30 free fermions in a polyomino of 15 squares

A · B · ·
C D E F G
H I J K L
M N O · ·

A to O are unit squares. Spinless fermions fill the lowest 30 levels λₙ of the continuum −∇² in their union, which has hard walls. Bound each level and the total energy. Is Weyl's two-term formula a bound?

Bounds are rounded outwards (lower ones down, upper ones up). Gaps and percentages come from the printed numbers.

With area 15, the Li–Yau bound on the sum is 2π×30²/15 ≥ 376.9. Cutting the region into rectangles, and freeing each side that isn't entirely wall, lowers every level. A rectangle's levels are π² times the sum of (half-waves/length)² along x and y:

piece | size | hard on | levels/π²
A, B | 1×1 | left, right, top | 1 + (1/2)² = 5/4; too high: 1 + (3/2)² = 13/4
CDEHIJMNO | 3×3 | left, bottom | (1/6)² + (1/6)² = 1/18; (1/6)² + (1/2)² = 5/18; (1/2)² + (1/6)² = 5/18; (1/2)² + (1/2)² = 1/2; (1/6)² + (5/6)² = 13/18; (5/6)² + (1/6)² = 13/18; (1/2)² + (5/6)² = 17/18; (5/6)² + (1/2)² = 17/18; (1/6)² + (7/6)² = 25/18; (5/6)² + (5/6)² = 25/18; (7/6)² + (1/6)² = 25/18; (1/2)² + (7/6)² = 29/18; (7/6)² + (1/2)² = 29/18; (5/6)² + (7/6)² = 37/18; (7/6)² + (5/6)² = 37/18; (1/6)² + (3/2)² = 41/18; (3/2)² + (1/6)² = 41/18; (1/2)² + (3/2)² = 5/2; (3/2)² + (1/2)² = 5/2; (7/6)² + (7/6)² = 49/18; too high: (5/6)² + (3/2)² = 53/18
FGKL | 2×2 | right, bottom, top | (1/4)² + (1/2)² = 5/16; (3/4)² + (1/2)² = 13/16; (1/4)² + 1 = 17/16; (3/4)² + 1 = 25/16; (5/4)² + (1/2)² = 29/16; (1/4)² + (3/2)² = 37/16; (5/4)² + 1 = 41/16; (3/4)² + (3/2)² = 45/16; too high: (7/4)² + (1/2)² = 53/16

Hard partitions raise every level:

piece | size | levels/π²
A, B | 1×1 | 1 + 1 = 2; too high: 1 + 2² = 5
CDEHIJMNO | 3×3 | (1/3)² + (1/3)² = 2/9; (1/3)² + (2/3)² = 5/9; (2/3)² + (1/3)² = 5/9; (2/3)² + (2/3)² = 8/9; (1/3)² + 1 = 10/9; 1 + (1/3)² = 10/9; (2/3)² + 1 = 13/9; 1 + (2/3)² = 13/9; (1/3)² + (4/3)² = 17/9; (4/3)² + (1/3)² = 17/9; 1 + 1 = 2; (2/3)² + (4/3)² = 20/9; (4/3)² + (2/3)² = 20/9; 1 + (4/3)² = 25/9; (4/3)² + 1 = 25/9; (1/3)² + (5/3)² = 26/9; (5/3)² + (1/3)² = 26/9; (2/3)² + (5/3)² = 29/9; (5/3)² + (2/3)² = 29/9; (4/3)² + (4/3)² = 32/9; too high: 1 + (5/3)² = 34/9
FGKL | 2×2 | (1/2)² + (1/2)² = 1/2; (1/2)² + 1 = 5/4; 1 + (1/2)² = 5/4; 1 + 1 = 2; (1/2)² + (3/2)² = 5/2; (3/2)² + (1/2)² = 5/2; 1 + (3/2)² = 13/4; (3/2)² + 1 = 13/4; too high: (1/2)² + 2² = 17/4

Crouzeix–Raviart levels μₙ on triangles of diameter at most h give 1/λₙ ≤ 1/μₙ + (0.1893h)² (Liu). This proves λ₃₆ ≥ 38.5, which lets the Lehmann–Goerisch method turn 35 piecewise polynomial Ritz functions into lower bounds. Level by level, there are four lower bounds and two upper ones:

n | ≥ cut | ≥ enclosing 5×4 box | ≥ Liu | ≥ Lehmann | ≤ Ritz | ≤ partitioned
1 | 0.54 | 1.01 | 1.82 | 1.83011 | 1.83012 | 2.20
2 | 2.74 | 2.19 | 3.36 | 3.37180 | 3.37181 | 4.94
3 | 2.74 | 2.86 | 5.11 | 5.13296 | 5.13298 | 5.49
4 | 3.08 | 4.04 | 5.16 | 5.18469 | 5.18471 | 5.49
5 | 4.93 | 4.16 | 7.27 | 7.31394 | 7.31396 | 8.78
6 | 7.12 | 5.94 | 8.32 | 8.37768 | 8.37770 | 10.97
7 | 7.12 | 6.02 | 9.45 | 9.52713 | 9.52715 | 10.97
8 | 8.01 | 6.93 | 10.89 | 10.95537 | 10.95539 | 12.34
9 | 9.32 | 7.13 | 11.35 | 11.42149 | 11.42151 | 12.34
10 | 9.32 | 8.78 | 12.04 | 12.11564 | 12.11566 | 14.26
11 | 10.48 | 9.10 | 12.69 | 12.76998 | 12.77000 | 14.26
12 | 12.33 | 10.26 | 14.51 | 14.61471 | 14.61473 | 18.65
13 | 12.33 | 10.48 | 15.18 | 15.28770 | 15.28772 | 18.65
14 | 13.70 | 11.44 | 16.17 | 16.28515 | 16.28518 | 19.74
15 | 13.70 | 11.86 | 16.43 | 16.55389 | 16.55392 | 19.74
16 | 13.70 | 12.33 | 18.45 | 18.62162 | 18.62165 | 19.74
17 | 15.42 | 13.42 | 19.60 | 19.73920 | 19.73921 | 19.74
18 | 15.90 | 14.82 | 19.79 | 19.97712 | 19.97716 | 21.94
19 | 15.90 | 15.42 | 20.67 | 20.85891 | 20.85895 | 21.94
20 | 17.88 | 15.81 | 21.78 | 21.99547 | 21.99553 | 24.68
21 | 20.28 | 16.18 | 23.07 | 23.33787 | 23.33798 | 24.68
22 | 20.28 | 16.67 | 24.07 | 24.30333 | 24.30349 | 27.42
23 | 22.48 | 17.00 | 24.78 | 25.04302 | 25.04318 | 27.42
24 | 22.48 | 18.97 | 26.57 | 26.92554 | 26.92574 | 28.52
25 | 22.82 | 19.73 | 26.92 | 27.22203 | 27.22228 | 28.52
26 | 24.67 | 19.76 | 27.43 | 27.79136 | 27.79162 | 31.81
27 | 24.67 | 19.96 | 28.52 | 28.85096 | 28.85152 | 31.81
28 | 25.29 | 21.73 | 28.94 | 29.33917 | 29.33969 | 32.08
29 | 26.86 | 21.81 | 30.43 | 30.84223 | 30.84300 | 32.08
30 | 27.75 | 22.60 | 31.77 | 32.20215 | 32.20327 | 35.10

Below, bracketing sums the cut and partitioned columns, and the finer Liu row and the last row sum theirs. The other rows are separate runs. Rows with a polynomial degree use Lehmann–Goerisch and Ritz, on meshes that are plain or graded towards the re-entrant corners. Liu's totals are compared with the last upper bound.

method | size | total ≥ | total ≤ | gap/upper | time
bracketing | 4 and 4 pieces | 433 | 587 | 26% | –
Liu, h = 0.35 | 680 edges | 459.6 | – | 13% | 90 ms
Liu, h = 0.088 | 11360 edges | 522.5 | – | 1.0% | 1.9 s
degree 2 | 201 functions | no bound, as Ritz value 35 is 40.97 | 552.7 | – | 10 ms
degree 3 | 481 functions | 518 | 530 | 2.3% | 50 ms
degree 3, graded | 889 functions | 522.8 | 528.8 | 1.1% | 0.1 s
degree 5, graded | 3721 functions | 527.7922 | 527.7969 | 0.00089% | 0.4 s

With perimeter 20, Weyl's (15λ − 20√λ)/(4π) = n − 1/2 gives 2.55, 3.88, 5.11, 6.27, 7.40, 8.49, 9.57, 10.6, 11.7, 12.7, 13.7, 14.8, 15.8, 16.8, 17.8, 18.8, 19.7, 20.7, 21.7, 22.7, 23.7, 24.6, 25.6, 26.6, 27.5, 28.5, 29.4, 30.4, 31.3, 32.3. It is over 0.6% too high for n = 1, 2, 4, 5, 6, 9, 10, 11, 12, 13, 14, 15, 16, 18, 19, 20, 21, 22, 23, 25, 26, 27, 28 and 29 and over 0.6% too low for n = 8 and 24, so it bounds the levels from neither side. Its total is 541.